Sums of squares for a spin-½ chain with XXZ, ZXX, YXY and YY terms

Each site n ∈ ℤ has a spin ½, with Pauli matrices Xₙ, Yₙ, Zₙ, and

H = Σₙ [−XₙXₙ₊₁Zₙ₊₂ − ZₙXₙ₊₁Xₙ₊₂ + 2 YₙXₙ₊₁Yₙ₊₂ + 0.25 YₙYₙ₊₁].

Bound the ground-state energy per site, e, by writing H as a constant plus squares.

Bounds are rounded outwards (lower ones down, upper ones up), but values after ≈ are rounded to the nearest. Gaps come from the printed numbers, unless stated otherwise.

Term by term, e ≥ −4.25. Anticommuting terms do better, with a term shared among its translates where that helps: (−X₁X₂Z₃ + 2Y₃X₄Y₅ + 0.25Y₃Y₄)² = 5.0625 and (−(1/3)Z₁X₂X₃ − (1/3)Z₂X₃X₄ − (1/3)Z₃X₄X₅)² = 1/3, so e ≥ −2.25 − √(1/3) ≥ −2.828.

A square A†A has a nonnegative mean, and a Pauli string's lies in [−1, 1]. Write ≃ for equality once summed over translates.
A = 12 + 2Y₃Y₄ − 8Z₁X₂X₃ + 9Y₃X₄Y₅ has A†A = 293 + 48Y₃Y₄ − 192Z₁X₂X₃ + 216Y₃X₄Y₅ ≃ 293 + 48Y₁Y₂ + 216Y₁X₂Y₃ − 192Z₁X₂X₃.
B = 9 + 7Y₁X₂Y₃ − 4X₂X₃Z₄ − 4X₃X₄Z₅ has B†B = 162 + 126Y₁X₂Y₃ − 72X₂X₃Z₄ − 72X₃X₄Z₅ ≃ 162 − 144X₁X₂Z₃ + 126Y₁X₂Y₃.
The summand of H is then ≃ (1/192) A†A + (1/144) B†B − 509/192, so e ≥ −509/192 ≈ −2.6510.

A better choice:
C = 5 − 2Z₁X₂X₃ − 2Z₂X₃X₄ + 4Y₃X₄Y₅ has C†C = 49 − 20Z₁X₂X₃ − 20Z₂X₃X₄ + 40Y₃X₄Y₅ ≃ 49 + 40Y₁X₂Y₃ − 40Z₁X₂X₃.
D = 12 + 3iY₁Z₂ − 2iY₂Z₃ + 10Y₁X₂Y₃ − 4X₂X₃Z₄ − 6X₃X₄Z₅ has D†D = 309 + 60Y₂Y₃ + 240Y₁X₂Y₃ − 96X₂X₃Z₄ − 144X₃X₄Z₅ − 24Y₁Y₂X₃Z₄ + 24Y₂Y₃X₄Z₅ ≃ 309 + 60Y₁Y₂ − 240X₁X₂Z₃ + 240Y₁X₂Y₃.
The summand of H is then ≃ (1/40) C†C + (1/240) D†D − 201/80, so e ≥ −201/80 ≈ −2.5125.

Matrix-product states of bond dimension χ give e ≤ −1.446 (χ = 2), −2.035 (χ = 4), −2.114 (χ = 8), −2.178 (χ = 16) and −2.182 (χ = 32). From its unrounded means, the best has ⟨C†C⟩ = 5.7 and ⟨D†D⟩ = 44.7. With their weights these contribute 0.143 + 0.186 = 0.329, which up to rounding is its excess over −201/80. The best product state found has −1.035, which puts the correlation energy at about 1.147. Gaps to −2.182 below are fractions of that.

A semidefinite program finds the best squares built from all strings, of limited length, in a window of sites, with leftover terms of H bounded by their size:

most factors | most sites spanned | window | strings | e ≥ | gap | time
1 | 1 | 4 | 13 | −4.25 | 180% | 0.01 s
1 | 1 | 12 | 37 | −4.25 | 180% | 0.02 s
2 | 2 | 4 | 40 | −2.851 | 58% | 0.02 s
2 | 2 | 10 | 112 | −2.838 | 57% | 0.3 s
2 | 3 | 6 | 100 | −2.488 | 27% | 0.2 s
3 | 3 | 4 | 112 | −2.655 | 41% | 0.2 s
3 | 3 | 6 | 208 | −2.341 | 14% | 3 s
2 | 3 | 10 | 184 | −2.454 | 24% | 2 s

So −2.341 ≤ e ≤ −2.182. The lower bound comes from the row (3, 3, 6), by a separate certificate that is not printed. The row (2, 3, 6) falls from −2.488 to −2.568 when the squares may not use Xₙ anywhere, −2.559 without YₙYₙ₊₂, −2.519 without ZₙXₙ₊₁, −2.519 without XₙZₙ₊₁, −2.511 without YₙXₙ₊₂, −2.511 without XₙYₙ₊₂ and −2.504 without XₙXₙ₊₁. Dropping Yₙ alone widens its unrounded gap by under 2%. Other strings, which it uses no more than these, were not tested.

uncertified mean | best row's optimum | trial state
XₙXₙ₊₁Zₙ₊₂ | 0.320 | 0.183
ZₙXₙ₊₁Xₙ₊₂ | 0.320 | 0.183
YₙXₙ₊₁Yₙ₊₂ | −0.839 | −0.898
YₙYₙ₊₁ | −0.090 | −0.078